Three lower bounds compared for a linear rotor in an axial field

(a) A linear rotor has H = L² + V with V = cos²θ − (1/4) cos³θ, in units of its rotational constant. E₀ is its lowest energy. Bound E₀ by a solvable potential, by a factorization and by Temple's inequality.
(b) As in (a), with V = cos²θ − (1/2) cos³θ.

Bounds are rounded outwards (lower ones down, upper ones up), and energy variances are rounded up. Gaps, percentages and ratios of misses come from the rounded numbers as printed.

(a) The ground state has no node, so work among functions of θ alone. Here ∇²ψ = ψ″ + ψ′ cot θ, with weight sin θ. With c = cos θ ∈ [−1, 1], V = c² − c³/4.

Without V, level n is n(n + 1). Since
  V = c² − c³/4 = c²(1 − c/4) ≥ 0
min–max gives E₀ ≥ 0.

For real W(θ), integrating ‖ψ′ + Wψ‖² by parts gives H = A†A + U, with A = d/dθ + W and U = V + div W − W², where div W = W′ + W cot θ. As A†A ≥ 0, E₀ ≥ inf U, and a number lies under U if the difference can be written with no negative term. With W = ac sin θ, U = a²c⁴ − c³/4 + (−a² + 3a + 1)c² − a, and inf U is largest near a = −0.250. For W = −(c/4) sin θ,
  div W = 1/4 − 3c²/4 and W² = c²/16 − c⁴/16
  U = c⁴/16 − c³/4 + 3c²/16 + 1/4
  U − 1/4 = c⁴/16 − c³/4 + 3c²/16 = c²(1 − c)(3/16 − c/16) ≥ 0
so E₀ ≥ 1/4 = 0.25.

Let E₁ be the next level in this sector. Without V, level n is n(n + 1). Since
  V = c² − c³/4 = c²(1 − c/4) ≥ 0
min–max gives E₁ ≥ 2. If E₁ ≥ ρ, then (H − E₀)(H − ρ) ≥ 0, so a state of mean energy η < ρ and variance σ² gives Temple's bounds η − σ²/(ρ − η) ≤ E₀ ≤ η.

For ψ = 1, Hψ = c² − c³/4. Averaging over the normalized measure, ⟨cⁿ⁺²⟩/⟨cⁿ⟩ = (n + 1)/(n + 3) and odd moments vanish, so ⟨c²⟩ = 1/3, ⟨c⁴⟩ = 1/5 and ⟨c⁶⟩ = 1/7. Then
  (ψ, Hψ) = ⟨−c³/4 + c²⟩ = 1/3
  ‖Hψ‖² = ⟨c⁶/16 − c⁵/2 + c⁴⟩ = 1/112 + 1/5 = 117/560
so η = 1/3 and σ² = 117/560 − (1/3)² = 493/5040. Thus E₀ ≥ 1/3 − (493/5040)/(2 − 1/3) = 769/2800 > 0.274.

So 0.274 ≤ E₀ ≤ 0.334, a gap of 19% of the zero-point energy. Numerically (uncertified) E₀ ≈ 0.3161. On the same scale the lower bounds 0.000, 0.250 and 0.274 miss it by 100%, 21% and 13%, and the upper by 5.7%. Here Temple's inequality comes 0.0661/0.0421 ≈ 1.6 times closer than the factorization.

(b) With c = cos θ ∈ [−1, 1], V = c² − c³/2.

Without V, level n is n(n + 1). Since
  V = c² − c³/2 = c²(1 − c/2) ≥ 0
min–max gives E₀ ≥ 0.

With W = ac sin θ, U = a²c⁴ − c³/2 + (−a² + 3a + 1)c² − a, and inf U is largest near a = −0.167. For W = −(c/6) sin θ,
  div W = 1/6 − c²/2 and W² = c²/36 − c⁴/36
  U = c⁴/36 − c³/2 + 17c²/36 + 1/6
  U − 1/6 = c⁴/36 − c³/2 + 17c²/36 = c²(1 − c)(17/36 − c/36) ≥ 0
so E₀ ≥ 1/6 > 0.16666.

Without V, level n is n(n + 1). Since
  V = c² − c³/2 = c²(1 − c/2) ≥ 0
min–max gives E₁ ≥ 2.

For ψ = 1 + c/8 − c²/8, Hψ = c⁵/16 − 3c⁴/16 − 3c³/8 + c²/4 + c/4 + 1/4. Averaging over the normalized measure, ⟨cⁿ⁺²⟩/⟨cⁿ⟩ = (n + 1)/(n + 3) and odd moments vanish, so ⟨c²⟩ = 1/3, ⟨c⁴⟩ = 1/5, ⟨c⁶⟩ = 1/7, ⟨c⁸⟩ = 1/9 and ⟨c¹⁰⟩ = 1/11. Then
  ‖ψ‖² = ⟨c⁴/64 − c³/32 − 15c²/64 + c/4 + 1⟩ = 1/320 − 5/64 + 1 = 37/40
  (ψ, Hψ) = ⟨−c⁷/128 + c⁶/32 + 11c⁵/128 − 17c⁴/64 − 3c³/8 + c²/4 + 9c/32 + 1/4⟩ = 1/224 − 17/320 + 1/12 + 1/4 = 1913/6720
  ‖Hψ‖² = ⟨c¹⁰/256 − 3c⁹/128 − 3c⁸/256 + 11c⁷/64 + 5c⁶/64 − c⁵/4 − 7c⁴/32 − c³/16 + 3c²/16 + c/8 + 1/16⟩ = 1/2816 − 1/768 + 5/448 − 7/160 + 1/16 + 1/16 = 6761/73920
so η = (1913/6720)/(37/40) = 1913/6216 and σ² = (6761/73920)/(37/40) − (1913/6216)² < 0.00417. Thus E₀ ≥ 1913/6216 − 0.00417/(2 − 1913/6216) > 0.30529.

So 0.30529 ≤ E₀ ≤ 0.30776, a gap of 0.80% of the zero-point energy. Numerically (uncertified) E₀ ≈ 0.307260. On the same scale the lower bounds 0.00000, 0.16666 and 0.30529 miss it by 100%, 46% and 0.64%, and the upper by 0.16%. Here Temple's inequality comes 0.1406/0.00197 ≈ 71 times closer than the factorization.